The order of the levels of a one-electron model of W

In the continuum in three dimensions, H = −½∇² + V(r) in atomic units, with V(r) = −(1 + 73/(1 + 4.2(e^(1.4r) − 1)))/r. The parameters are round model values. A level's label starts with its number of radial nodes plus ℓ + 1. In what order do the bound levels come, as 74 spin-½ particles fill them, and how short a proof does each step have?

Bounds are rounded outwards (lower ones down, upper ones up), and each staircase's heights away from the curve that it bounds, sometimes with an extra margin. Gaps between levels come from the printed numbers.

At a fixed energy ε, w = √r times the radial function obeys w″ = Qw in the variable ln r, with Q = (ℓ + ½)² + 2r²(V − ε). By Sturm's theorem its zeros count the sector's levels below ε, and raising Q can only remove zeros. So a staircase above Q can prove that one level is below ε, and a staircase below Q that the next is above. The table lists consecutive levels from a validated integration, leaving out the deepest, with the running number of states. It then gives the gap to the next level, between the middles of their intervals and relative to the lower one's binding energy, a separating ε, and the fewest steps found for the two staircases, with at most 60 each and round radii.

level | E between | states | gap | ε | steps
4s | −17.73 and −17.72 | 30 | 17% | – | none found
4p | −14.66 and −14.65 | 36 | 39% | −11 | 30 + 27
4d | −8.953 and −8.952 | 46 | 72% | −6 | 19 + 17
5s | −2.517 and −2.516 | 48 | 33% | – | none found
4f | −1.6768 and −1.6767 | 62 | 5.1% | – | none found
5p | −1.5905 and −1.5904 | 68 | 85% | −0.6 | 19 + 21
5d | −0.2364 and −0.2363 | 78 | 7.5% | – | none found
6s | −0.2186 and −0.2185 | 80 | 46% | – | none found
6p | −0.1190 and −0.1189 | 86 | 37% | – | none found
7s | −0.07477 and −0.07476 | 88 | – | – | –
In this model the 74 particles leave four places free in 5d.

Two of these pairs of staircases are written out below. On a step of height ±k², let a be k times its length in ln r. Then y = w′/w becomes k(y + k tanh a)/(k + y tanh a) for +k², and k(y − k tan a)/(k + y tan a) for −k². A finite first step starts w at y = k, and the last step adds a zero if it's entered with y < −k. A wall is an infinitely high step, which starts w at zero or ends the count. Each row gives the radius where a step ends, its height (proved in interval arithmetic), a, the new y and the zeros so far. The proof itself uses unrounded a and y.

For 4d < −6, Q = 6.25 − 2r + 12r² − 730r/(21e^(1.4r) − 16), and a staircase above Q must give at least two zeros:
r | height | a | y | zeros
0.031 | 6.26 | – | 2.502 | 0
0.048 | 2.39 | 0.6759 | 1.747 | 0
0.062 | 0.76 | 0.2231 | 1.346 | 0
0.074 | −0.38 | 0.1091 | 1.032 | 0
0.086 | −1.23 | 0.1667 | 0.7310 | 0
0.1 | −2 | 0.2133 | 0.3819 | 0
0.115 | −2.78 | 0.2330 | −0.01308 | 0
0.13 | −3.5 | 0.2294 | −0.4506 | 0
0.155 | −4.13 | 0.3575 | −1.319 | 0
0.235 | −4.98 | 0.9287 | −20.52 | 0
0.42 | −6.53 | 1.484 | 0.5469 | 1
0.49 | −5.76 | 0.3700 | −0.3527 | 1
0.56 | −4.73 | 0.2904 | −1.054 | 1
0.64 | −3.29 | 0.2422 | −1.753 | 1
0.73 | −1.39 | 0.1551 | −2.525 | 1
0.86 | 1.78 | 0.2187 | −3.776 | 1
1.05 | 7.21 | 0.5360 | −7.915 | 1
1.65 | 29.47 | 2.454 | 5.877 | 2
∞ | wall | – | – | 2

For 5s > −6, Q = 0.25 − 2r + 12r² − 730r/(21e^(1.4r) − 16), and a staircase below Q must give at most four zeros:
r | height | a | y | zeros
0.001 | 0.1 | – | 0.3162 | 0
0.00235 | −0.1 | 0.2702 | 0.1791 | 0
0.0036 | −0.3 | 0.2336 | 0.04520 | 0
0.0052 | −0.5 | 0.2600 | −0.1405 | 0
0.008 | −0.9 | 0.4087 | −0.5892 | 0
0.011 | −1.3 | 0.3631 | −1.272 | 0
0.015 | −1.8 | 0.4161 | −3.210 | 0
0.035 | −4.1 | 1.716 | 0.8991 | 1
0.046 | −5.1 | 0.6172 | −0.5485 | 1
0.063 | −6.5 | 0.8018 | −4.093 | 1
0.145 | −10.7 | 2.727 | −1.710 | 2
0.61 | −13.1 | 5.200 | 2.704 | 4
0.73 | −9.9 | 0.5651 | 0.4592 | 4
0.87 | −7.4 | 0.4773 | −0.8715 | 4
1.05 | −4 | 0.3761 | −2.007 | 4
1.3 | 1.2 | 0.2340 | −3.030 | 4
∞ | 9.5 | – | k ≈ 3.082 | 4

For 5p < −0.6, Q = 2.25 − 2r + 1.2r² − 730r/(21e^(1.4r) − 16), and a staircase above Q must give at least four zeros:
r | height | a | y | zeros
0.012 | 2.3 | – | 1.517 | 0
0.021 | 0.6 | 0.4335 | 1.019 | 0
0.028 | −0.5 | 0.2034 | 0.6728 | 0
0.036 | −1.3 | 0.2865 | 0.2870 | 0
0.044 | −2.1 | 0.2908 | −0.1385 | 0
0.058 | −2.9 | 0.4704 | −1.048 | 0
0.11 | −4.1 | 1.296 | 9.851 | 1
0.14 | −7.4 | 0.6560 | 2.048 | 1
0.17 | −8.7 | 0.5727 | 0.1011 | 1
0.3 | −9.7 | 1.769 | 18.62 | 2
0.6 | −11.9 | 2.391 | −5.414 | 2
1.1 | −8.2 | 1.736 | 0.9540 | 3
1.3 | −6.6 | 0.4292 | −0.1895 | 3
1.55 | −4.7 | 0.3813 | −1.097 | 3
1.8 | −2.8 | 0.2502 | −1.832 | 3
2.15 | −0.3 | 0.09732 | −2.799 | 3
2.8 | 4.1 | 0.5349 | −5.584 | 3
4.8 | 20.1 | 2.416 | 5.188 | 4
∞ | wall | – | – | 4

For 5d > −0.6, Q = 6.25 − 2r + 1.2r² − 730r/(21e^(1.4r) − 16), and a staircase below Q must give at most two zeros:
r | height | a | y | zeros
0.035 | 1.96 | – | 1.400 | 0
0.048 | 0.73 | 0.2699 | 1.135 | 0
0.06 | −0.27 | 0.1159 | 0.8566 | 0
0.07 | −1.02 | 0.1557 | 0.6161 | 0
0.081 | −1.77 | 0.1942 | 0.3249 | 0
0.092 | −2.44 | 0.1989 | 0.009579 | 0
0.105 | −3.16 | 0.2350 | −0.4154 | 0
0.12 | −3.89 | 0.2634 | −1.004 | 0
0.14 | −4.72 | 0.3349 | −2.098 | 0
0.17 | −5.72 | 0.4644 | −5.878 | 0
0.295 | −7.92 | 1.551 | 1.416 | 1
0.74 | −8.44 | 2.672 | 3.842 | 2
0.88 | −7.09 | 0.4614 | 1.466 | 2
1 | −6.06 | 0.3147 | 0.5569 | 2
1.15 | −5.11 | 0.3159 | −0.1685 | 2
1.3 | −3.89 | 0.2418 | −0.6690 | 2
1.45 | −2.68 | 0.1788 | −1.042 | 2
1.65 | −1.49 | 0.1577 | −1.430 | 2
1.95 | 0.05 | 0.03735 | −1.868 | 2
2.5 | 2.26 | 0.3735 | −2.392 | 2
∞ | 6.06 | – | k ≈ 2.462 | 2